Free energy of the hard-core lattice gas on the king's-move lattice

The infinite king's-move lattice has a site at each integer (x,y). Bonds join sites that differ by (1,0), (0,1), (1,−1) or (1,1). Each site holds n = 0 or 1 particles. The Boltzmann weight has a factor (1 − nᵢnⱼ) for each bond and (3/2)^nᵢ for each site. Bound κ = lim Z^(1/N), where Z sums these weights on a rectangle of N sites with free boundaries. The free energy per site is −kT ln κ.

Bounds are rounded outwards (lower ones down, upper ones up), and the gaps between them come from the printed numbers.

Let λₙ and μₙ be the growth factors of Z per row on an open strip and on a cylinder, with rows of n sites. Building Z column by column instead uses a matrix S that is symmetric, because the weights are mirror symmetric. Rayleigh's principle for S, with half of a strip as trial vector, gives κ^(n−m) ≥ λₙ/λₘ for odd m < n, and tr Sⁿ gives κⁿ ≤ μₙ for even n (Calkin–Wilf).

Each growth factor is the top eigenvalue of a transfer matrix T. Rows equivalent under spatial symmetry form one class, as do those joined by a slash, which continue alike. Entry (i, j) sums the weights of all rows of class j that can follow one of class i. Rows that are forbidden, or that nothing can follow, are left out.

Strip of 1, on 0, 1: 2T = [2 3; 2 0], so λ₁ = (1 + √7)/2 ≈ 1.8229.
Strip of 2, on 00, 01: T = [1 3; 1 0], so λ₂ = (1 + √13)/2 ≈ 2.3028. Closing it changes nothing, so μ₂ = λ₂.
Strip of 3, on 000, 001, 010/101: 4T = [4 12 15; 4 6 0; 4 0 0] has the characteristic factor x³ − 10x² − 84x + 360, so λ₃ ≈ 3.5350.
Cylinder of 3, on 000, 001: 2T = [2 9; 2 0], so μ₃ = (1 + √19)/2 ≈ 2.6794.
Strip of 4, on 0000, 0001, 0010, 0101/1001: 4T = [4 12 12 27; 4 6 6 0; 4 6 0 0; 4 0 0 0] maps (29, 13, 10, 6) to (554, 254, 194, 116), so 554/29 ≤ 4λ₄ ≤ 254/13. Numerically, λ₄ ≈ 4.8246.
Cylinder of 4, on 0000, 0001, 0101: 2T = [2 12 9; 2 3 0; 2 0 0] has the characteristic factor x³ − 5x² − 36x + 54, so μ₄ ≈ 4.2454.
Strip of 5, on 00000, 00001, 00010, 00100, 00101, 01001/01010/10101, 10001: 8T = [8 24 24 12 36 81 18; 8 12 12 12 18 0 0; 8 12 12 0 0 0 0; 8 24 0 0 0 0 18; 8 12 0 0 0 0 0; 8 0 0 0 0 0 0; 8 0 0 12 0 0 0] maps (48, 23, 15, 20, 12, 7, 11) to (2733, 1296, 840, 1134, 660, 384, 624), so 384/7 ≤ 8λ₅ ≤ 2733/48. Numerically, λ₅ ≈ 7.0410.
Strip of 6, on 000000, 000001, 000010, 000100, 000101, 001001/001010, 010001, 010010/010101/100101, 100001: 4T = [4 12 12 12 18 36 18 63 9; 4 6 6 12 9 18 0 0 0; 4 6 6 6 9 0 0 0 0; 4 12 6 0 0 0 9 0 9; 4 6 6 0 0 0 0 0 0; 4 6 0 0 0 0 0 0 0; 4 0 0 6 0 0 0 0 0; 4 0 0 0 0 0 0 0 0; 4 0 0 12 0 0 0 0 0] maps (31, 14, 10, 12, 7, 5, 5, 3, 7) to (1204, 565, 403, 460, 268, 208, 196, 124, 268), so 268/7 ≤ 4λ₆ ≤ 208/5. Numerically, λ₆ ≈ 9.8741.
Cylinder of 6, on 000000, 000001, 000101, 001001/010101: 4T = [4 36 54 54; 4 18 9 0; 4 6 0 0; 4 0 0 0] maps (33, 12, 6, 4) to (1104, 402, 204, 132), so 132/4 ≤ 4μ₆ ≤ 204/6. Numerically, μ₆ ≈ 8.3823.
Cylinder of 8, on 00000000, 00000001, 00000101, 00001001, 00010001, 00010101, 00100101/01010101: 8T = [8 96 144 144 72 216 297; 8 60 54 36 18 27 0; 8 36 18 0 0 0 0; 8 24 0 0 0 0 0; 8 24 0 0 18 0 0; 8 12 0 0 0 0 0; 8 0 0 0 0 0 0] maps (153, 56, 28, 19, 22, 14, 9) to (20649, 7554, 3744, 2568, 2964, 1896, 1224), so 3744/28 ≤ 8μ₈ ≤ 1224/9. Numerically, μ₈ ≈ 16.851.

Each eigenvalue lies between a Rayleigh quotient and the largest ratio (Tv)ᵢ/vᵢ of a positive vector (Collatz–Wielandt), and what follows uses those enclosures unrounded, or the exact values. The table skips some odd n, takes the best m, and gives the least gap so far in ln κ over the estimated entropy, Δ ≈ 0.29 per site.
n | m | κ ≥ | κ ≤ | gap/Δ | time
2 | 1 | 1.2632 | 1.5175 | 63% | <0.01 s
3 | 1 | 1.3925 | – | 30% | <0.01 s
4 | 1 | 1.3832 | 1.4355 | 10% | <0.01 s
5 | 3 | 1.4113 | – | 5.9% | <0.01 s
6 | 3 | 1.4083 | 1.4253 | 3.4% | <0.01 s
8 | 5 | 1.4177 | 1.4235 | 1.4% | <0.01 s
10 | 7 | 1.4210 | 1.4231 | 0.51% | <0.01 s
12 | 9 | 1.42225 | 1.42291 | 0.16% | 0.02 s
14 | 11 | 1.42265 | 1.42289 | 0.058% | 0.08 s
15 | 13 | 1.422813 | – | 0.019% | 0.06 s
16 | 13 | 1.422799 | 1.422877 | 0.016% | 0.5 s

Parity matters here: λ₃/λ₂ = 1.535 exceeds κ and μ₃^(1/3) = 1.389 is below κ. The trial vector may also weight the states 0, 1 along each side of the strip: (5, 2) lifts √(λ₃/λ₁) from 1.3925 to 1.4214, and (5, 2) lifts √(λ₅/λ₃) from 1.411310 to 1.422841.

Altogether 1.422841 ≤ κ ≤ 1.422877, so 0.352655 ≤ ln κ ≤ 0.352681. With all weights raised to the powers 1 ∓ 0.02, μ₁₆ gives κ ≤ 1.421156 and κ ≤ 1.424603. As ln κ is convex in that power, chords to κ ≥ 1.422841 bound its slope, the mean log weight per site: 0.0592 ≤ ⟨ln w⟩ ≤ 0.0619. So the entropy has 0.2907 ≤ ln κ − ⟨ln w⟩ ≤ 0.2935.